Handy–Bessis bounds for the well x⁶ + 6x⁴ − 2x³ + 5x² + 0.25x

A particle on the whole line has H = p² + V, with V = x⁶ + 6x⁴ − 2x³ + 5x² + 0.25x and ħ = 2m = 1. Bound the lowest level, E₀.

Bounds, including derived ones, are rounded outwards (lower ones down, upper ones up). Widths come from the printed numbers.

The lowest state has no node, so μₜ = ∫xᵗψ dx are the moments of a positive measure. For a test function h, (H − E)h = R with
  R = −h″ + (x⁶ + 6x⁴ − 2x³ + 5x² + 0.25x − E)h.
At E = E₀, ∫Rψ dx = 0. Taking h = xᵗ gives
  μₜ₊₆ + 6μₜ₊₄ − 2μₜ₊₃ + 5μₜ₊₂ + 0.25μₜ₊₁ − Eμₜ − t(t − 1)μₜ₋₂ = 0
With μ₀ = 1, in terms of E, μ₁, μ₂, μ₃, μ₄ and μ₅,
  μ₆ = E − 0.25μ₁ − 5μ₂ + 2μ₃ − 6μ₄
  μ₇ = Eμ₁ − 0.25μ₂ − 5μ₃ + 2μ₄ − 6μ₅
  μ₈ = 2 − 6E + 1.5μ₁ + 30μ₂ + Eμ₂ − 12.25μ₃ + 31μ₄ + 2μ₅
  μ₉ = 2E + 5.5μ₁ − 6Eμ₁ − 8.5μ₂ + 34μ₃ + Eμ₃ − 24.25μ₄ + 31μ₅

Their Hankel matrix must be positive. For instance,
  μ₄μ₆ − μ₅² = Eμ₄ − 0.25μ₁μ₄ − 5μ₂μ₄ + 2μ₃μ₄ − 6μ₄² − μ₅² ≥ 0
Where that fails, some h has R > 0, which the integral above forbids at E₀. At E = 2,
  h = x⁴ − 3x² + 2.95
  h″ = 12x² − 6
  R = x¹⁰ + 3x⁸ − 2x⁷ − 10.05x⁶ + 6.25x⁵ + 0.7x⁴ − 6.65x³ + 8.75x² + 0.7375x + 0.1
R is positive, with minimum 0.085 at x ≈ −0.0403. As h > 0 too, the local energy E + R/h exceeds E, and E₀ > 2 (Barta).
At E = 3.1,
  h = x⁶ − 5x⁴ + 0.3x³ + 9.5x² − 0.5x − 6.3
  h″ = 30x⁴ − 60x² + 1.8x + 19
  R = x¹² + x¹⁰ − 1.7x⁹ − 15.5x⁸ + 11.55x⁷ + 22x⁶ − 21.75x⁵ − 3.725x⁴ + 11.545x³ − 1.075x² − 1.825x + 0.53
R is positive, with minimum 0.13 at x ≈ 0.332. Here h changes sign at x ≈ −1.17 and 1.22. Kept only where h < 0, so that hR < 0, the test function is a trial state of energy below E, so E₀ < 3.1.
The table has the best bounds found as more moments are used, each with an exactly checked h. Diagonalization guides the search for E. The interval's width is relative to the first excitation energy, E₁ − E₀ ≈ 6.52.

moments up to | matrix size | E₀ | width | seconds
x⁶ | 4 | ≥ −0.1 | — | 0.01
x⁸ | 5 | ≥ −0.1 | — | 0.02
x¹⁰ | 6 | ≥ 2.2 | — | 0.02
x¹² | 7 | [2.2, 3.02] | 0.13 | 0.03
x¹⁴ | 8 | [2.76, 2.96] | 0.031 | 0.03
x¹⁶ | 9 | [2.810, 2.91] | 0.015 | 0.04
x²⁰ | 11 | [2.8394, 2.849] | 0.0015 | 0.06
x²⁴ | 13 | [2.8397, 2.84054] | 1.3×10⁻⁴ | 0.08
x²⁸ | 15 | [2.840226, 2.840283] | 8.7×10⁻⁶ | 0.1
x³² | 17 | [2.8402743, 2.840283] | 1.3×10⁻⁶ | 0.2
x⁴⁰ | 21 | [2.84027637, 2.84027645] | 1.2×10⁻⁸ | 0.3

Any positive factor may multiply both the measure and the test function, which changes the recursion. With moments up to x¹⁴, and factors scaled to the diagonalized state's size:

factor | E₀ | width
exp(−0.7x²) | [2.77, 2.850] | 0.012
exp(−2x²) | [2.833, 2.849] | 0.0025
exp(−4x²) | [2.61, 2.99] | 0.058
exp(−0.8x⁴) | ≤ 3.07 | —
exp(−2x⁴) | ≤ 2.94 | —
exp(−5x⁴) | ≤ 3.4 | —

With the factor exp(−2x²),
  R = −h″ + 8xh′ + (x⁶ + 6x⁴ − 2x³ − 11x² + 0.25x + 4 − E)h
  μₜ₊₆ + 6μₜ₊₄ − 2μₜ₊₃ − 11μₜ₊₂ + 0.25μₜ₊₁ + [4(2t + 1) − E]μₜ − t(t − 1)μₜ₋₂ = 0
At E = 2.66,
  h = x⁴ + 20x³ + 150x² + 8x + 230
  h′ = 4x³ + 60x² + 300x + 8
  h″ = 12x² + 120x + 300
  R = x¹⁰ + 20x⁹ + 156x⁸ + 126x⁷ + 1079x⁶ − 471.75x⁵ − 247.66x⁴ − 3.7x³ + 61x² + 12.22x + 8.2
R is positive, with minimum 7.6 at x ≈ −0.106. Also h > 0, so E₀ > 2.66.
At E = 3.04,
  h = x⁴ − 0.2x³ − 1.8x² − 0.07x − 3.4
  h′ = 4x³ − 0.6x² − 3.6x − 0.07
  h″ = 12x² − 1.2x − 3.6
  R = x¹⁰ − 0.2x⁹ + 4.2x⁸ − 3.27x⁷ − 24.8x⁶ + 5.63x⁵ + 32.45x⁴ + 2.128x³ − 5.1455x² − 0.2772x + 0.336
R is positive, with minimum 0.098 at x ≈ 0.275. Here h changes sign at x ≈ −1.64 and 1.80, so E₀ < 3.04.

moments up to | E₀ with this factor | width | seconds
x⁶ | ≥ −1.9 | — | 0.01
x⁸ | [2.62, 4.6] | 0.30 | 0.02
x¹⁰ | [2.71, 2.99] | 0.043 | 0.02
x¹² | [2.76, 2.857] | 0.015 | 0.02
x¹⁴ | [2.833, 2.849] | 0.0025 | 0.03
x¹⁶ | [2.8392, 2.8442] | 7.7×10⁻⁴ | 0.04
x²⁰ | [2.84008, 2.84035] | 4.1×10⁻⁵ | 0.05
x²⁴ | [2.8402725, 2.840286] | 2.1×10⁻⁶ | 0.08
x²⁸ | [2.84027596, 2.84027664] | 1.0×10⁻⁷ | 0.1

Together, these bounds put E₀ in [2.84027637, 2.84027645]. E₀ is concave in the coefficient of x³ in V, with slope ⟨x³⟩. The same method gives E₀ ≥ 2.8301305 at −2.6 and E₀ ≥ 2.8469361 at −1.4. The chords to E₀ ≤ 2.84027645 at −2 put ⟨x³⟩ in [0.0110, 0.0170], and diagonalization gives 0.0140.

Perturbation theory about the oscillator 16x², whose lowest state is exp(−2x²), multiplies that state by 1 + h₁ + h₂ + …, with
  h₁ = (96x + 1635x² + 256x³ − 636x⁴ − 64x⁶)/3072
Its partial sums, of the terms as rounded, compare with the best bounds on E₀ as follows.

order | energy term | sum | (sum − nearer bound)/(E₁ − E₀)
0 and 1 | 1503/512 ≈ 2.9355469 | 2.9355469 | 0.015
2 | ≈ −0.0829043 | 2.8526426 | 0.0019
3 | ≈ −0.0101345 | 2.8425081 | 3.4×10⁻⁴
4 | ≈ −0.0021426 | 2.8403655 | 1.4×10⁻⁵
5 | ≈ 0.0003818 | 2.8407473 | 7.2×10⁻⁵
6 | ≈ −0.0012336 | 2.8395137 | −1.2×10⁻⁴

Let E* be the lowest level for V = x⁶ + 3x⁴ − 2x³ + 5x² + 0.25x. With test functions exp(−2x²) h,
  R = −h″ + 8xh′ + (x⁶ + 3x⁴ − 2x³ − 11x² + 0.25x + 4 − E)h
  μₜ₊₆ + 3μₜ₊₄ − 2μₜ₊₃ − 11μₜ₊₂ + 0.25μₜ₊₁ + [4(2t + 1) − E]μₜ − t(t − 1)μₜ₋₂ = 0
  μ₆ = −4 + E − 0.25μ₁ + 11μ₂ + 2μ₃ − 3μ₄
  μ₇ = −12μ₁ + Eμ₁ − 0.25μ₂ + 11μ₃ + 2μ₄ − 3μ₅
  μ₈ = 14 − 3E + 0.75μ₁ − 53μ₂ + Eμ₂ − 6.25μ₃ + 20μ₄ + 2μ₅
At E = 2.52,
  h = x⁴ + 3x³ + 12x² + x + 16.5
  h′ = 4x³ + 9x² + 24x + 1
  h″ = 12x² + 18x + 24
  R = x¹⁰ + 3x⁹ + 15x⁸ + 8x⁷ + 35.5x⁶ − 53.75x⁵ − 50.27x⁴ + 35.44x³ + 16.51x² − 4.395x + 0.42
R is positive, with minimum 0.17 at x ≈ 0.105. Also h > 0, so E* > 2.52.
At E = 3,
  h = x⁴ − 2x² − 3.4
  h′ = 4x³ − 4x
  h″ = 12x² − 4
  R = x¹⁰ + x⁸ − 2x⁷ − 20.4x⁶ + 4.25x⁵ + 44.8x⁴ + 6.3x³ − 8.6x² − 0.85x + 0.6
R is positive, with minimum 0.097 at x ≈ 0.290. Here h changes sign at x ≈ ±1.76, so E* < 3.
Moments up to x²⁸ put E* in [2.6194240, 2.6194255], and E* − E₀ in [−0.22085245, −0.22085087].